A few dressed operators in place of all of T1 and T2: 9 electrons in 8 orbitals of the radical [CH]=C=NN

The radical C₂H₃N₂ (SMILES [CH]=C=NN, with its heavy atoms numbered from the left). Bond lengths in Å: C1–C2 1.22; N3–N4 1.34. We keep 9 electrons in 8 delocalized ROHF/6-31G orbitals of the doublet, named by their main parts, and freeze the other 20. Filled in the mean field: 1 = σ(C1–C2), 2 = sp(N3) + π′(C1–C2), 3 = π(C1–C2), 4 = sp(N3) − π′(C1–C2). Half filled: 5 = p(C1) − p(N3) + p(N4). Empty: 6 = π*′(C1–C2), 7 = π*(C1–C2), 8 = σ*(C1–C2).

H = Σ h_pq E_pq + ½ Σ (pq|rs)(E_pq E_rs − δ_qr E_ps), where E_pq = a_p†a_q + b_p†b_q, and a and b annihilate up and down electrons. Our bounds are for this finite model, defined by these rounded integrals, with h_pq = h_qp, (pq|rs) = (qp|rs) = (rs|pq) and all others zero. Repulsion integrals under 15 were replaced by their mean field. All energies are in millihartree.
h11 = −4530, h22 = −3484, h33 = −3569, h44 = −3394, h55 = −3030, h66 = −3262, h77 = −3240, h88 = −2968, h12 = −18, h18 = 116, h24 = 121, h26 = 94, h35 = 47, h37 = 200, h45 = 1, h46 = −213, h57 = −28
(11|11) = 755, (11|22) = 295, (11|33) = 511, (11|44) = 496, (11|55) = 295, (11|66) = 530, (11|77) = 516, (11|88) = 724, (22|22) = 639, (22|33) = 317, (22|44) = 331, (22|55) = 476, (22|66) = 325, (22|77) = 335, (22|88) = 303, (33|33) = 450, (33|44) = 398, (33|55) = 319, (33|66) = 435, (33|77) = 460, (33|88) = 515, (44|44) = 426, (44|55) = 303, (44|66) = 450, (44|77) = 413, (44|88) = 499, (55|55) = 473, (55|66) = 306, (55|77) = 336, (55|88) = 304, (66|66) = 509, (66|77) = 461, (66|88) = 556, (77|77) = 491, (77|88) = 541, (88|88) = 748
(13|13) = 69, (14|14) = 69, (16|16) = 30, (17|17) = 29, (18|18) = 139, (24|24) = 87, (25|25) = 44, (26|26) = 40, (34|34) = 15, (35|35) = 65, (37|37) = 113, (38|38) = 29, (46|46) = 126, (48|48) = 29, (57|57) = 71, (67|67) = 19, (68|68) = 49, (78|78) = 47
(11|12) = 18, (11|24) = −99, (11|26) = −44, (11|35) = 73, (11|37) = −34, (11|57) = 64, (22|18) = −39, (22|24) = 132, (22|26) = 49, (22|35) = −97, (22|37) = −29, (22|46) = 95, (22|57) = −104, (33|18) = −19, (33|24) = −49, (33|26) = −30, (33|35) = 28, (33|37) = −43, (33|46) = 16, (33|57) = 30, (44|24) = −44, (44|35) = 31, (44|46) = −15, (44|57) = 30, (55|24) = 72, (55|26) = 27, (55|35) = −80, (55|46) = 49, (55|57) = −85, (66|24) = −68, (66|26) = −37, (66|35) = 34, (66|37) = −28, (66|57) = 39, (77|18) = −15, (77|24) = −46, (77|26) = −26, (77|35) = 28, (77|37) = −33, (77|57) = 33, (88|12) = 16, (88|24) = −98, (88|26) = −45, (88|35) = 70, (88|37) = −32, (88|57) = 69
(12|14) = −25, (12|68) = 20, (13|15) = 24, (13|78) = 52, (14|68) = −53, (15|78) = 18, (16|48) = −28, (17|38) = 28, (18|26) = 36, (18|35) = 34, (18|37) = 94, (18|46) = −98, (18|57) = 37, (23|25) = −15, (24|26) = 44, (24|35) = −50, (24|46) = 22, (24|57) = −55, (25|27) = −19, (25|45) = 17, (26|37) = 40, (26|46) = −33, (35|37) = 30, (35|46) = −52, (35|57) = 63, (37|46) = −86, (37|57) = 28, (46|57) = −53

Can we bound the energy E of the lowest doublet to within 1.5 with a few well-chosen sums of cubic operators? The variational 2-RDM (two-electron reduced density matrix) lower bound, or bootstrap, is a semidefinite program. Its unknowns are the one- and two-body moments (expectation values), and it minimizes ⟨H⟩ under conditions that the true state meets. The moments that it finds, the minimizer, need not be those of any state. They can be taken real, and averaged over spin rotations. For an open shell, averaging over rotations makes the program smaller but the bound weaker. We start with the sum rules ⟨N⟩ = 9, ⟨E_pq N⟩ = 9⟨E_pq⟩ and ⟨S²⟩ = ¾, and with ⟨O†O⟩ ≥ 0 for every O that removes two electrons (the P condition), adds two (Q) or moves one (G). The three-index conditions T1 and T2 are large, so we impose them only on a few chosen operators, such as eigenvectors of their matrices at the current minimizer. Each can give a separate inequality, or a row of a small matrix, which covers their combinations too. At each step we try further conditions, shortlist them by their results, and from that list keep the cheapest that meets the target, or else the cheapest that gains at least half as much as the best.

For orbital 1, say, α1 = a1†a1, β1 = b1†b1, α1′ = 1 − α1, n1 = E11, m1 = 2 − n1, q1 = n1 − 1, S1 is its spin, and z1 and d1 project on zero and double occupation. A configuration lists the number of electrons in each orbital. The upper bound comes from a trial state, here the lowest doublet eigenvector, at −19225.83. Its main configurations, with their weights rounded down, are 22221000 92.2%, 22121010 1.9%, 22201200 1.2%, 22111110 1.0%, 22021020 0.84%, 22112100 0.41%. Numbers are computed in floating point unless they are called proved. Proved bounds are rounded outwards. Unproved energies and gains can be off by 1 in their last digit, as we round them so that they add up. Working uses the printed numbers, an expectation value given without working uses the unrounded moments, and a 0 may be a small number rounded.

Step 1. P, Q and G give −19244.09, which leaves a gap of 18.26. We show a few of the moments, rounded, in units of 10⁻³. We mostly pick ones that differ a lot from the trial state's, or that a test below depends on.
moment | meaning | trial state | minimizer
d7 | π*(C1–C2) doubly occupied | 10 | 26
q5 | excess electrons in orbital 5 | 3 | 18
m3n7 | holes in π(C1–C2) times electrons in π*(C1–C2) | 76 | 117
S5·S6 | spin correlation of orbital 5 and π*′(C1–C2) | 0 | 12
S5·S7 | spin correlation of orbital 5 and π*(C1–C2) | −8 | −19
E73 | an electron from π(C1–C2) to π*(C1–C2) | 21 | 19
E73² | a pair from π(C1–C2) to π*(C1–C2) | −185 | −241
Against the trial state, the minimizer changes the terms of H that move no electrons by +23.0. Among the others, it saves most on moving an electron from π(C1–C2) to π*(C1–C2) (−7.1), then a pair from π(C1–C2) to π*(C1–C2) (−6.4), then two electrons from σ(C1–C2) and orbital 4 to π*′(C1–C2) and σ*(C1–C2) (−4.1).

Erdahl's T1 condition is ⟨O†O + OO†⟩ ≥ 0 for any sum O of products of three annihilators. The three-body terms cancel. T2 is like T1, but for products of a creator followed by two annihilators.
We count one eigenvector for each spin multiplet, and mark the quartets with a star. T1's lowest eigenvalues are −17, −15, −11*, −10, −9.9, −8.7, −8.6, −8.0, −7.3, −6.5, −6.1, −4.6. T2's lowest eigenvalues are −21, −19, −19, −18*, −18, −16, −16, −16, −15, −15, −14, −14*. The lowest eigenvector of T2 begins 0.40 a7†a6b5 + 0.31 a3†b5a4 − 0.29 a7†b6a5 + 0.27 b6†b7b5 + 0.26 a7†b7a6. These terms carry 48% of its weight, and on their own give ⟨O†O + OO†⟩ = 0.

To find the numbered tests, we scan thousands of simple three-index inequalities at the minimizer, and pick a few that it breaks, favouring short ones with a large estimated gain.

(1) This tests the spins and occupations of π(C1–C2), orbital 5 and π*(C1–C2) with the T1 operators u = a3a5b7, v = a3b5a7 and w = b3a5a7, writing (u,v) for ⟨u†v + vu†⟩.
(u,u) = ⟨α3α5β7 + α3′α5′β7′⟩ = ⟨α3′ − α3′α5 − α3′β7 + α5β7⟩ = 38 − 29 − 28 + 24 = 5
(v,v) = ⟨α3β5α7 + α3′β5′α7′⟩ = ⟨α3′ − α3′β5 − α3′α7 + β5α7⟩ = 38 − 16 − 31 + 24 = 15
(w,w) = ⟨β3α5α7 + β3′α5′α7′⟩ = ⟨β3′ − β3′α5 − β3′α7 + α5α7⟩ = 38 − 16 − 28 + 11 = 5
(u,v) = ⟨−a5†b7†b5a7⟩ = −13
(u,w) = ⟨−a3†b7†b3a7⟩ = −3
(v,w) = ⟨−a3†b5†b3a5⟩ = −13
For O = u + v + w, (O,O) = 5 + 15 + 5 + 2(−13) + 2(−3) + 2(−13) = −33, which is impossible. The trial state gives 1.7.

T2′ extends T2 by letting each of its two squares add its own single annihilators, on any of the same orbitals, to O. Three sets in braces give the orbitals for each of O's three factors. Eigenvectors halfway to the trial state are taken at the mean of its moments and the minimizer's.
A condition's cost is its number of Lagrange multipliers: one for an equation or inequality, and r(r + 1)/2 for each spin block with r rows, which makes 6304 for P, Q and G. Its gain is the rise in the bound when we add it and solve again.
To search for good orbitals for a type of condition, we estimate the gains of many choices, solve with up to three of the most promising, and list the best. Other candidates may just take the orbitals of a numbered test. In all we solve with 12 conditions, and list 11.
condition | cost | gain
lowest T1 eigenvector | 1 | 1.58
lowest T2 eigenvector | 1 | 1.85
(1) alone | 1 | 1.87
10 lowest T1 eigenvectors as separate inequalities | 10 | 3.42
10 lowest T2 eigenvectors as separate inequalities | 10 | 3.42
20 lowest T1 eigenvectors as separate inequalities | 20 | 3.85
10 lowest T1 eigenvectors as one matrix | 46 | 3.66
10 lowest T2 eigenvectors as one matrix | 46 | 3.90
10 lowest T2 eigenvectors halfway to the trial state as one matrix | 46 | 4.50
T2 on {3,5,7}†{5}{3,7} | 99 | 2.15
T2′ on the commutators [H, a_p] | 300 | 0.15
We keep the 10 lowest T1 eigenvectors as separate inequalities, and the gap falls to 14.84.

Step 2. The unit is now 10⁻⁴.
moment | meaning | trial state | minimizer
d8 | σ*(C1–C2) doubly occupied | 17 | 44
q5 | excess electrons in orbital 5 | 31 | 164
S6·S7 | spin correlation of π*′(C1–C2) and π*(C1–C2) | 0 | 65
S7·S8 | spin correlation of π*(C1–C2) and σ*(C1–C2) | −15 | −39
E71E83 | electrons from σ(C1–C2) to π*(C1–C2) and from π(C1–C2) to σ*(C1–C2) | 17 | −537

T1's lowest eigenvalues are −75, −73, −63, −57, −56, −48, −43, −42, −41, −40, −38, −34. T2's lowest eigenvalues are −133, −126, −114, −111, −104, −100, −92, −90, −82, −82, −78, −76. The lowest eigenvector of T2 begins 0.31 b3†b5b4 + 0.30 b7†b6b5 + 0.27 a6†a7b5 − 0.21 a6†a6b4 + 0.21 a7†a6b5. These terms carry 35% of its weight, and on their own give ⟨O†O + OO†⟩ = 56, so the small terms are what makes it negative.

(2) This tests the spins and occupations of σ(C1–C2), π*(C1–C2) and σ*(C1–C2) with the T2 operators u = b8†a7a8, v = b1†a1a7 and w = b3†a1a8.
(u,u) = ⟨α7α8β8′ + α7′α8′β8⟩ = ⟨β8 + α7α8 − α7β8 − α8β8⟩ = 70 + 24 − 49 − 44 = 1
(v,v) = ⟨α1β1′α7 + α1′β1α7′⟩ = ⟨α1′ − α1′β1′ − α1′α7 + β1′α7⟩ = 70 − 44 − 36 + 43 = 33
(w,w) = ⟨α1β3′α8 + α1′β3α8′⟩ = ⟨α1′ − α1′β3′ − α1′α8 + β3′α8⟩ = 70 − 43 − 65 + 40 = 2
(u,v) = ⟨a1†b8†b1a8⟩ = 22
(u,w) = ⟨−a1†b8†b3a7⟩ = 4
(v,w) = ⟨−a8†b1†b3a7⟩ = 17
For O = 4u − 3v + 2w, (O,O) = 16(1) + 9(33) + 4(2) − 24(22) + 16(4) − 12(17) = −347, which is impossible. The trial state gives 199. Mixing in 347/546 ≈ 64% of the trial state would repair it, so alone it can close at most that much of the gap.

We solve with 11 conditions, and list 10.
condition | cost | gain
lowest T2 eigenvector | 1 | 0.77
(2) alone | 1 | 0.35
10 lowest T1 eigenvectors as separate inequalities | 10 | 0.89
10 lowest T2 eigenvectors as separate inequalities | 10 | 1.01
10 lowest T1 eigenvectors halfway to the trial state as one matrix | 46 | 1.59
10 lowest T1 eigenvectors as one matrix | 55 | 1.15
10 lowest T2 eigenvectors as one matrix | 55 | 1.47
10 lowest T2 eigenvectors halfway to the trial state as one matrix | 55 | 1.93
T1 on {1}{8}{2,3,4,5,6,7} | 99 | 0.67
10 lowest T1 eigenvectors in one matrix with those kept | 191 | 1.66
We keep the 10 lowest T2 eigenvectors as separate inequalities, and the gap falls to 13.83.

Step 3.
moment | meaning | trial state | minimizer
d8 | σ*(C1–C2) doubly occupied | 17 | 43
q5 | excess electrons in orbital 5 | 31 | 145
z1 | σ(C1–C2) empty | 18 | 42
S6·S7 | spin correlation of π*′(C1–C2) and π*(C1–C2) | 0 | 42
E71E83 | electrons from σ(C1–C2) to π*(C1–C2) and from π(C1–C2) to σ*(C1–C2) | 17 | −530

T1's lowest eigenvalues are −61, −59, −54, −42, −39, −37, −35, −34, −33, −31, −29, −29. T2's lowest eigenvalues are −103, −92, −88, −84, −79, −71, −67, −66, −60, −58, −57, −56. The lowest eigenvector of T2 begins 0.45 b7†b6b4 + 0.44 a7†a6b4 − 0.25 a6†a6b5 + 0.24 a7†a7b5 + 0.22 b4†b5b4. These terms carry 56% of its weight, and on their own give ⟨O†O + OO†⟩ = 471.

(3) This tests the amplitude for moving two electrons from π(C1–C2) and π*(C1–C2) to σ(C1–C2) and σ*(C1–C2) with the T2 operators u = b1†a1a7, v = b3†a1a8 and w = b8†a7a8.
(u,u) = ⟨α1β1′α7 + α1′β1α7′⟩ = ⟨α1′ − α1′β1′ − α1′α7 + β1′α7⟩ = 70 − 42 − 38 + 42 = 32
(v,v) = ⟨α1β3′α8 + α1′β3α8′⟩ = ⟨α1′ − α1′β3′ − α1′α8 + β3′α8⟩ = 70 − 44 − 65 + 39 = 0
(w,w) = ⟨α7α8β8′ + α7′α8′β8⟩ = ⟨β8 + α7α8 − α7β8 − α8β8⟩ = 70 + 26 − 48 − 43 = 5
(u,v) = ⟨−a8†b1†b3a7⟩ = 19
(u,w) = ⟨a1†b8†b1a8⟩ = 22
(v,w) = ⟨−a1†b8†b3a7⟩ = 7
For O = u − v − w, (O,O) = 32 + 0 + 5 − 2(19) − 2(22) + 2(7) = −31, which is impossible. The trial state gives 18.2. So alone it can close at most 31/49.2 ≈ 63% of the gap.

We solve with 11 conditions, and list 10.
condition | cost | gain
(3) alone | 1 | 0.20
10 lowest T1 eigenvectors as separate inequalities | 10 | 0.99
10 lowest T2 eigenvectors as separate inequalities | 10 | 1.02
10 lowest T1 eigenvectors halfway to the trial state as one matrix | 46 | 1.47
10 lowest T1 eigenvectors as one matrix | 55 | 1.15
10 lowest T2 eigenvectors as one matrix | 55 | 1.25
10 lowest T1 eigenvectors in one matrix with those kept | 191 | 1.41
20 lowest T2 eigenvectors as one matrix | 210 | 2.51
10 lowest T2 eigenvectors in one matrix with those kept | 210 | 1.65
T1 on {1,8}{1,8}{2,3,4,5,6,7} | 321 | 1.42
We keep the 10 lowest T1 eigenvectors halfway to the trial state as one matrix, and the gap falls to 12.36.

Step 4.
moment | meaning | trial state | minimizer
z1 | σ(C1–C2) empty | 18 | 43
S4·S5 | spin correlation of orbital 4 and orbital 5 | 0 | −72
S5·S6 | spin correlation of orbital 5 and π*′(C1–C2) | 0 | 81
E61E84 | electrons from σ(C1–C2) to π*′(C1–C2) and from orbital 4 to σ*(C1–C2) | −23 | 322
E71E83 | electrons from σ(C1–C2) to π*(C1–C2) and from π(C1–C2) to σ*(C1–C2) | 17 | −524
Against the trial state, the minimizer changes the terms of H that move no electrons by +14.3. Among the others, it saves most on moving two electrons from σ(C1–C2) and π(C1–C2) to π*(C1–C2) and σ*(C1–C2) (−3.8), then two electrons from σ(C1–C2) and orbital 4 to π*′(C1–C2) and σ*(C1–C2) (−3.4), then two electrons from orbitals 4 and 5 to π*′(C1–C2) and π*(C1–C2) (−3.3).

T1's lowest eigenvalues are −69, −62, −42, −40, −37, −36, −33, −30, −29, −28, −27, −26. T2's lowest eigenvalues are −109, −91, −85, −81, −75, −75, −71, −67, −67, −60, −56, −55. The lowest eigenvector of T2 begins 0.42 a6†b6a5 + 0.37 b5†b6b4 + 0.30 a5†a6b4 − 0.28 a6†a6b5 + 0.24 a6†a7b6. These terms carry 54% of its weight, and on their own give ⟨O†O + OO†⟩ = 25.

(4) This tests the amplitude for moving two electrons from σ(C1–C2) and π(C1–C2) to π*(C1–C2) and σ*(C1–C2) with the T2 operators u = b1†a1a8, v = b4†a1a6 and w = b7†a1a3.
(u,u) = ⟨α1β1′α8 + α1′β1α8′⟩ = ⟨α1′ − α1′β1′ − α1′α8 + β1′α8⟩ = 67 − 43 − 63 + 41 = 2
(v,v) = ⟨α1β4′α6 + α1′β4α6′⟩ = ⟨α1′ − α1′β4′ − α1′α6 + β4′α6⟩ = 67 − 37 − 23 + 174 = 181
(w,w) = ⟨α1α3β7′ + α1′α3′β7⟩ = ⟨1 − α1′ − α3′ − β7 + α1′α3′ + α1′β7 + α3′β7⟩ = 10000 − 67 − 346 − 340 + 21 + 40 + 200 = 9508
(u,v) = ⟨−a8†b4†b1a6⟩ = −42
(u,w) = ⟨−a8†b7†b1a3⟩ = 344
(v,w) = ⟨−a6†b7†b4a3⟩ = 118
For O = 20u + 5v − w, (O,O) = 400(2) + 25(181) + 9508 + 200(−42) − 40(344) − 10(118) = −8507, which is impossible. The trial state gives 6934.

We solve with 11 conditions, and list 10.
condition | cost | gain
lowest T2 eigenvector | 1 | 0.10
(4) with any coefficients | 6 | 0.51
10 lowest T1 eigenvectors as separate inequalities | 10 | 0.38
10 lowest T2 eigenvectors as separate inequalities | 10 | 0.43
10 lowest T1 eigenvectors as one matrix | 55 | 0.57
10 lowest T2 eigenvectors as one matrix | 55 | 0.76
T1 on {1,7}{3,8}{5,8} | 126 | 0.35
20 lowest T1 eigenvectors as one matrix | 210 | 1.07
10 lowest T2 eigenvectors in one matrix with those kept | 210 | 1.10
10 lowest T1 eigenvectors in one matrix with those kept | 409 | 0.94
We keep the 10 lowest T2 eigenvectors as one matrix, and the gap falls to 11.60.

Step 5.
moment | meaning | trial state | minimizer
q5 | excess electrons in orbital 5 | 31 | 101
z1 | σ(C1–C2) empty | 18 | 42
S6·S7 | spin correlation of π*′(C1–C2) and π*(C1–C2) | 0 | 54
E31E87 | electrons from σ(C1–C2) to π(C1–C2) and from π*(C1–C2) to σ*(C1–C2) | −203 | −295
E71E83 | electrons from σ(C1–C2) to π*(C1–C2) and from π(C1–C2) to σ*(C1–C2) | 17 | −515

T1's lowest eigenvalues are −49, −45, −37, −35, −34, −32, −31, −29, −26, −24, −23, −21. T2's lowest eigenvalues are −65, −63, −60, −59, −52, −51, −49, −47, −45, −44, −43, −43. The lowest eigenvector of T2 begins 0.31 b5†b6b4 − 0.27 a6†b6a5 + 0.18 a7†b7a5 + 0.16 a5†a6b4 + 0.16 b5†b6b3. These terms carry 25% of its weight, and on their own give ⟨O†O + OO†⟩ = 27.

(5) This tests the amplitude for moving two electrons from σ(C1–C2) and π*(C1–C2) to π(C1–C2) and σ*(C1–C2) with the T2 operators u = b1†a1a8, v = b3†a1a7 and w = b4†a1a6.
(u,u) = ⟨α1β1′α8 + α1′β1α8′⟩ = ⟨α1′ − α1′β1′ − α1′α8 + β1′α8⟩ = 66 − 42 − 63 + 41 = 2
(v,v) = ⟨α1β3′α7 + α1′β3α7′⟩ = ⟨α1′ − α1′β3′ − α1′α7 + β3′α7⟩ = 66 − 42 − 28 + 201 = 197
(w,w) = ⟨α1β4′α6 + α1′β4α6′⟩ = ⟨α1′ − α1′β4′ − α1′α6 + β4′α6⟩ = 66 − 37 − 23 + 172 = 178
(u,v) = ⟨−a8†b3†b1a7⟩ = 49
(u,w) = ⟨−a8†b4†b1a6⟩ = −41
(v,w) = ⟨−a7†b4†b3a6⟩ = 30
For O = 4u − v + w, (O,O) = 16(2) + 197 + 178 − 8(49) + 8(−41) − 2(30) = −373, which is impossible. The trial state gives 162. So alone it can close at most 373/535 ≈ 70% of the gap.

We solve with 11 conditions, and list 10.
condition | cost | gain
(5) alone | 1 | 0.34
10 lowest T1 eigenvectors as separate inequalities | 10 | 0.28
10 lowest T2 eigenvectors as separate inequalities | 10 | 0.50
10 lowest T1 eigenvectors halfway to the trial state as one matrix | 46 | 0.73
10 lowest T1 eigenvectors as one matrix | 55 | 0.43
10 lowest T2 eigenvectors as one matrix | 55 | 0.60
10 lowest T2 eigenvectors halfway to the trial state as one matrix | 55 | 1.19
T2 on {1,8}†{1,8}{3,7} | 172 | 0.37
10 lowest T1 eigenvectors in one matrix with those kept | 409 | 0.76
10 lowest T2 eigenvectors in one matrix with those kept | 465 | 1.10
We keep the 10 lowest T1 eigenvectors halfway to the trial state as one matrix, and the gap falls to 10.87.

Step 6.
moment | meaning | trial state | minimizer
d8 | σ*(C1–C2) doubly occupied | 17 | 39
m4 | holes in orbital 4 | 514 | 670
S4·S5 | spin correlation of orbital 4 and orbital 5 | 0 | 44
S6·S8 | spin correlation of π*′(C1–C2) and σ*(C1–C2) | −19 | −33
E71E83 | electrons from σ(C1–C2) to π*(C1–C2) and from π(C1–C2) to σ*(C1–C2) | 17 | −448

T1's lowest eigenvalues are −50, −41, −32, −28, −28, −27, −23, −22, −20, −19, −18*, −17. T2's lowest eigenvalues are −65, −59, −58, −54, −50, −49, −46, −46, −44, −44, −43, −41. The lowest eigenvector of T2 begins 0.39 b5†b7b4 + 0.33 a5†b7a4 − 0.31 b5†b6b3 − 0.29 a5†a6b3 − 0.21 b7†b7b6. These terms carry 49% of its weight, and on their own give ⟨O†O + OO†⟩ = 60.

(6) This tests the spins and occupations of σ(C1–C2), π*′(C1–C2) and σ*(C1–C2) with the T2 operators u = b8†a6a8 and v = b1†a1a6.
(u,u) = ⟨α6α8β8′ + α6′α8′β8⟩ = ⟨β8 + α6α8 − α6β8 − α8β8⟩ = 65 + 16 − 38 − 39 = 4
(v,v) = ⟨α1β1′α6 + α1′β1α6′⟩ = ⟨α1′ − α1′β1′ − α1′α6 + β1′α6⟩ = 65 − 38 − 21 + 30 = 36
(u,v) = ⟨a1†b8†b1a8⟩ = 22
For O = 3u − 2v, (O,O) = 9(4) + 4(36) − 12(22) = −84, which is impossible. The trial state gives 90.

We solve with 11 conditions, and list 10.
condition | cost | gain
lowest T1 eigenvector | 1 | 0.07
(6) with any coefficients | 3 | 0.17
10 lowest T1 eigenvectors as separate inequalities | 10 | 0.25
10 lowest T2 eigenvectors as separate inequalities | 10 | 0.37
20 lowest T2 eigenvectors as separate inequalities | 20 | 0.59
10 lowest T1 eigenvectors as one matrix | 55 | 0.39
10 lowest T2 eigenvectors as one matrix | 55 | 0.57
T2 on {2,4,6,8}†{8}{1,4} | 172 | 0.27
10 lowest T2 eigenvectors in one matrix with those kept | 465 | 0.96
10 lowest T1 eigenvectors in one matrix with those kept | 709 | 1.02
We keep the 20 lowest T2 eigenvectors as separate inequalities, and the gap falls to 10.28.

We stop here, at our limit of six steps.

These six additions cost 187, and fall short of the target. Leaving out each addition in turn would lose 0.16, 0.61, 1.85, 1.16, 1.10 and 0.59. For comparison, P, Q and G would leave 7.67 with all of T1 at a cost of 15792, or 1.16 with all of T2′ at a cost of 164856.

For the member of the multiplet with Sz = S, which S₊ annihilates, instead of the average over rotations, P, Q and G alone would cost 18200 and leave an energy gap of 9.78.

For the conditions that we kept, the Lagrange multipliers write H as a constant plus terms with nonnegative expectation values (a sum-of-squares certificate, too long to print). Rounding them and the trial state, checking in exact arithmetic and rounding the result outwards proves −19236.11 ≤ E ≤ −19225.82.
Evaluating the certificate in the trial state shows where the remaining gap is, rounded so as to add up: 0.59 in P, 0.77 in Q, 5.72 in G, 0.08 in step 1's addition, 0.60 in step 2's addition, 0.70 in step 3's addition, 0.68 in step 4's addition, 0.45 in step 5's addition and 0.69 in step 6's addition.